The spinless Salpeter equation for two quarks of mass 0.25 GeV in a Coulomb-plus-two-thirds-power potential

In the continuum in three dimensions (ħ = c = 1, r in GeV⁻¹), H = 2√(p² + 0.0625) + V(r), with V = −0.4/r + 0.4r^(2/3). Bound the lowest level E for ℓ = 0, 1 and 2. Gaps are relative to the kinetic energy, without the rest mass.

Bounds are rounded outwards (lower ones down, upper ones up). Gaps and other percentages come from the printed numbers.

Two local substitutes for the root give lower bounds. One is Herbst's inequality, which in the sector ℓ is |p| ≥ C/r with C = 2Γ(ℓ/2 + 1)²/Γ(ℓ/2 + ½)². It's applied after √(p² + 0.0625) ≥ s|p| + 0.25√(1 − s²) for any s in [0, 1]. The other uses that the square root is operator monotone: for any φ(r), 0.0625 + p² ≥ M = 0.0625 + φ′ + (2ℓ + 2)φ/r − φ², so H ≥ V + 2√M if M ≥ 0. From above, the root lies below each tangent (0.0625 + p² + μ²)/(2μ), which gives a Schrödinger operator, and Ritz's method can take it exactly in momentum space. All bounds are proved in interval arithmetic. Brackets show the gap to the best bound on the other side.

For ℓ = 0, where the kinetic energy is about 0.511 (uncertified):
- With C = 2/π and s = 0.83, V + 1.66C/r ≥ 0.956, with its minimum at r ≈ 1.7, and the mass adds about 0.2789, so E ≥ 1.234 (74%).
- φ = 0.5/r gives M = 0.25/r² + 0.0625 and E ≥ 1.085 (104%), tightest at r ≈ 1.3.
- φ = 0.23/r + 0.197r e^(−0.2r) gives M = 0.1771/r² + 0.0625 + 0.50038e^(−0.2r) − 0.0394r e^(−0.2r) − 0.038809r²e^(−0.4r) and E ≥ 1.535 (16%), tightest at r ≈ 0.96 and 5.4.
- φ = 0.042/r + 0.119r e^(−0.2r) + 0.1705 gives M = 0.040236/r² + 0.326678/r + 0.03342975 + 0.347004e^(−0.2r) − 0.064379r e^(−0.2r) − 0.014161r²e^(−0.4r) and E ≥ 1.576 (7.6%), tightest at r ≈ 0.69 and 3.4.
- The best φ solves a Klein–Gordon problem: a validated node count shows 0.0625 + p² ≥ max(1.581 − V, 0)²/4, so E ≥ 1.581 (6.6%).
- The nonrelativistic tangent μ = 0.25 adds 0.5 to the level of p²/0.25 + V, at most 1.3198, so E ≤ 1.820 (47%).
- The tangent μ = 0.5 adds 0.625 to the level of p²/0.5 + V, at most 1.0526, so E ≤ 1.678 (19%).
- The radial function e^(−0.5r) has ⟨V⟩ ≈ 0.6024 and ⟨p²⟩ = 0.25, so Jensen's inequality would put its kinetic term below 1.1181. Its momentum density, ∝ p²/(p² + 0.25)⁴, gives about 1.0143, so E ≤ 1.617 (7.0%).
- Polynomials of 4, 6 and 8 terms times e^(−r) give E ≤ 1.61598, 1.61475 and 1.61467 (1.7 s).
So 1.581 ≤ E ≤ 1.61467, a gap of 6.6%. The last Ritz step gained 0.24% of that.

For ℓ = 1, where the kinetic energy is about 0.588 (uncertified):
- With C = π/2 and s = 0.87, V + 1.74C/r ≥ 1.5874, with its minimum at r ≈ 3.7, and the mass adds about 0.2465, so E ≥ 1.833 (44%).
- φ = 1.5/r gives M = 2.25/r² + 0.0625 and E ≥ 1.800 (49%), tightest at r ≈ 3.5.
- φ = 0.5/r + 0.106r e^(−0.1r) gives M = 1.25/r² + 0.0625 + 0.424e^(−0.1r) − 0.0106r e^(−0.1r) − 0.011236r²e^(−0.2r) and E ≥ 2.019 (12%), tightest at r ≈ 3.1.
- φ = 0.24/r + 0.172r e^(−0.1r) − 9.7r/(400 + r²) gives M = 0.6624/r² + 0.0625 + 0.77744e^(−0.1r) − 0.0172r e^(−0.1r) − 0.029584r²e^(−0.2r) − 43.844/(400 + r²) + 3.3368r²e^(−0.1r)/(400 + r²) − 74.69r²/(400 + r²)² and E ≥ 2.069 (3.5%), tightest at r ≈ 2.6 and 6.9.
- The best φ gives E ≥ 2.076 (2.3%).
- The nonrelativistic tangent μ = 0.25 adds 0.5 to the level of p²/0.25 + V, at most 1.8344, so E ≤ 2.335 (44%).
- The tangent μ = 0.54 adds about 0.6557 to the level of p²/0.54 + V, at most 1.4776, so E ≤ 2.134 (9.9%).
- The radial function r e^(−0.53r) has ⟨V⟩ ≈ 0.9946 and ⟨p²⟩ = 0.2809, so Jensen's inequality would put its kinetic term below 1.1721. Its momentum density, ∝ p⁴/(p² + 0.2809)⁶, gives about 1.0998, so E ≤ 2.095 (3.2%).
- Polynomials of 4, 6 and 8 terms times r e^(−0.8r) give E ≤ 2.08940, 2.08936 and 2.08936 (1.8 s).
So 2.076 ≤ E ≤ 2.08936, a gap of 2.3%. The last Ritz step gained under 0.1% of that.

For ℓ = 2, where the kinetic energy is about 0.680 (uncertified):
- With C = 8/π and s = 0.9, V + 1.8C/r ≥ 2.0051, with its minimum at r ≈ 5.2, and the mass adds about 0.2179, so E ≥ 2.223 (30%).
- φ = 2.5/r gives M = 6.25/r² + 0.0625 and E ≥ 2.207 (32%), tightest at r ≈ 5.1.
- φ = 0.38/r + 9.94r/(100 + r²) gives M = 1.7556/r² + 0.0625 + 62.0256/(100 + r²) − 118.6836r²/(100 + r²)² and E ≥ 2.411 (2.0%), tightest at r ≈ 3.6 and 7.5.
- φ = 0.16/r − 5.3r/(100 + r²) + 0.2147r e^(−0.1r) gives M = 0.7744/r² + 0.0625 + 1.434196e^(−0.1r) − 0.02147r e^(−0.1r) − 0.04609609r²e^(−0.2r) − 35.404/(100 + r²) + 2.27582r²e^(−0.1r)/(100 + r²) − 17.49r²/(100 + r²)² and E ≥ 2.414 (1.6%), tightest at r ≈ 3.6.
- The best φ gives E ≥ 2.4169 (1.2%).
- The nonrelativistic tangent μ = 0.25 adds 0.5 to the level of p²/0.25 + V, at most 2.22493, so E ≤ 2.7250 (45%).
- The tangent μ = 0.59 adds about 0.69593 to the level of p²/0.59 + V, at most 1.76614, so E ≤ 2.4621 (6.6%).
- The radial function r² e^(−0.57r) has ⟨V⟩ ≈ 1.244348 and ⟨p²⟩ = 0.3249, so Jensen's inequality would put its kinetic term below 1.24483. Its momentum density, ∝ p⁶/(p² + 0.3249)⁸, gives about 1.185853, so E ≤ 2.4303 (2.0%).
- Polynomials of 4, 6 and 8 terms times r² e^(−0.8r) give E ≤ 2.424909, 2.424887 and 2.424887 (1.6 s).
So 2.4169 ≤ E ≤ 2.424887, a gap of 1.2%. The last Ritz step gained under 0.1% of that.

The step from ℓ = 0 to ℓ = 1 is therefore between 0.461 and 0.509 GeV.